A moment bootstrap for the t–J model on the square lattice at n = 1/2

Spin-½ electrons move on an infinite two-dimensional lattice, and the operators c are projected so that no site is doubly occupied. The bond vectors, in the lattice basis, are (1,0), (0,1). Each site has four bonds.

  H = Σ_bonds [−t T_ij + J(S_i·S_j − (1/4) n_i n_j)],

with T_ij = Σ_σ (c†_iσ c_jσ + h.c.), n_i = n_i↑ + n_i↓ and S_i the spin at i. Here t = 1 and J = 0.4. There are n = 1/2 electrons per site, and e is the ground-state energy per site. Which families of operators raise the lower bound on e most?

Bounds on e are rounded outwards (lower ones down, upper ones up), and a tiny safety margin can shift even round values. Gaps and percentages come from the rounded bounds.

For any operators O_a, the matrix ⟨O_a† O_b⟩ is positive semidefinite. The expectation values (moments) of a ground state averaged over the symmetries of H obey this. So the least energy of all symmetric moments that do, and that have the given density, is a lower bound, which a sum of squares certifies. Sites are named by position, so 10 is the site at (1,0). The equation of motion
  [c↑(11), H] = −[c↑(01) + c↑(10) + c↑(12) + c↑(21)] − 0.1 [n(01) + n(10) + n(12) + n(21)] c↑(11) + 0.2([S(01) + S(10) + S(12) + S(21)]·σ c(11))↑ + 0.5 n(11) [c↑(01) + c↑(10) + c↑(12) + c↑(21)] − (S(11)·σ [c(01) + c(10) + c(12) + c(21)])↑
suggests which O to try, with σ the Pauli matrices.

Positive density matrices on single bonds, kept throughout, give e ≥ −2.0001. At that optimum the amplitudes g = ⟨c†_i↑ c_j↑⟩ around a site have Σg² = 4 × 0.250² ≈ 0.250, above Pauli's limit ⟨n↑⟩(1 − ⟨n↑⟩) = 0.250 × 0.750 ≈ 0.188. Operators are taken from windows: those of radius 0 to 6, counted in bonds, around the site 00 hold 1, 5, 13, 25, 41, 61 and 85 sites. Taking as O every c_i and c†_i in the largest window gives −1.3143. That optimum has Σg² = 4 × 0.143² ≈ 0.082. The site is empty, spin up or spin down with probabilities 0.500, 0.250 and 0.250, and Cauchy–Schwarz limits Σg² to 0.500 × 0.250 ≈ 0.125. With windows of radius 0, 1, 2, 3, 5 and 6 this bound is −2.0001, −1.5314, −1.4115, −1.3523, −1.3200 and −1.3143.

Upper bounds come from trial states. Uncorrelated sites, filled at random, have energy −0.05. A Fermi sea with one fixed spin direction on each site (a net spin of 0.25 per site) gives e ≤ −0.8105. Separate strips holding 7/8 of the bonds, in matrix-product states of bond dimension 120, give e ≤ −0.9150. A gap is the distance from a lower bound to −0.9150, relative to the energy −0.05 + 0.9150 = 0.8650 gained over the uncorrelated sites.

Each round now tries every remaining family and keeps the best. One-site operators fill the window of radius 3, and the others that of radius 2, which has 16 bonds. Here a pair i, j is a bond; l is two bonds from i; ñ_i = n_i − 2/3. Adjoints and all spin components are included. The 4-site ρ is the density matrix of the sites 00 01 10 11. A ground state also has ⟨[H, O]⟩ = 0, which is tried for number-conserving O of low degree whose equation needs no new moments. Each entry is the rise of the rounded lower bound, in percent of the distance 0.3993 from −1.3143 to the upper bound, and 0 stands for anything under 0.05.
family | new moments at first | round 1 | round 2 | round 3
{n_i, S_i, c†_i c_j} | 99 | 9.9 | 0.2 | 0.5
c_i c_j | 24 | 0 | 0 | 0
ñ_i c_j | 104 | 16.7 | 0.9 | 1.9
S_i c_j | 135 | 58.2 | kept | kept
S_i S_j | 33 | 0 | 0 | 0
ñ_i ñ_j | 14 | 0 | 0 | 0
c_i c_l | 61 | 0 | 0 | 0
S_i c_l | 279 | 2.4 | 3.1 | kept
4-site ρ | 24 | 11.3 | 0.3 | 0.3
⟨[H, O]⟩ = 0 | 0 | no equations | no equations | no equations
Once S_i c_l is in, the gain from ñ_i c_j grows from 0.9% to 1.9%. Most of what ñ_i c_j offered in round 1 is also supplied by S_i c_j. Most of what 4-site ρ offered in round 1 is also supplied by S_i c_j.

In the ladder each row adds to those above it. The last columns are some uncertified means at one optimum. Sums and limits use their unrounded values.
added | moments | largest matrix | seconds for this solve alone | lower bound | gap | T_ij | S_i·S_j | n_i n_j | Σg² | its Cauchy–Schwarz limit
bonds only | 4 | 2 | <0.1 | −2.0001 | 125% | 1.000 | 0.000 | 0.000 | 0.250 | 0.125
c_i | 51 | 85 | 0.2 | −1.3143 | 46% | 0.571 | −0.161 | 0.214 | 0.082 | 0.125
S_i c_j | 186 | 117 | 0.8 | −1.0818 | 19% | 0.499 | −0.054 | 0.201 | 0.062 | 0.125
S_i c_l | 584 | 169 | 4 | −1.0695 | 18% | 0.491 | −0.054 | 0.222 | 0.060 | 0.125
ñ_i c_j | 794 | 201 | 6 | −1.0619 | 17% | 0.488 | −0.059 | 0.197 | 0.059 | 0.125
all the others at once | 1061 | 201 | 8 | −1.0614 | 17% | 0.487 | −0.059 | 0.197 | 0.059 | 0.125

From the bound −1.0619 after round 3, leaving out c_i costs 0.2692; S_i c_j costs 0.1823; S_i c_l costs 0.0165; ñ_i c_j costs 0.0076.

The gap 0.1464 of the best bound splits among the terms of H by the difference of their uncertified means:
term | coefficient per site | mean in the bound | in the best trial state | part of the gap
T_ij | −2 | 0.4875 | 0.4179 | 0.139
S_i·S_j | 0.8 | −0.0588 | −0.0476 | 0.009
n_i n_j | −0.2 | 0.1969 | 0.2052 | −0.002

Result: −1.0614 ≤ e ≤ −0.9150, a gap of 17%. The best mean-field energy found, −0.8105, is too high by 0.1045 to 0.2509.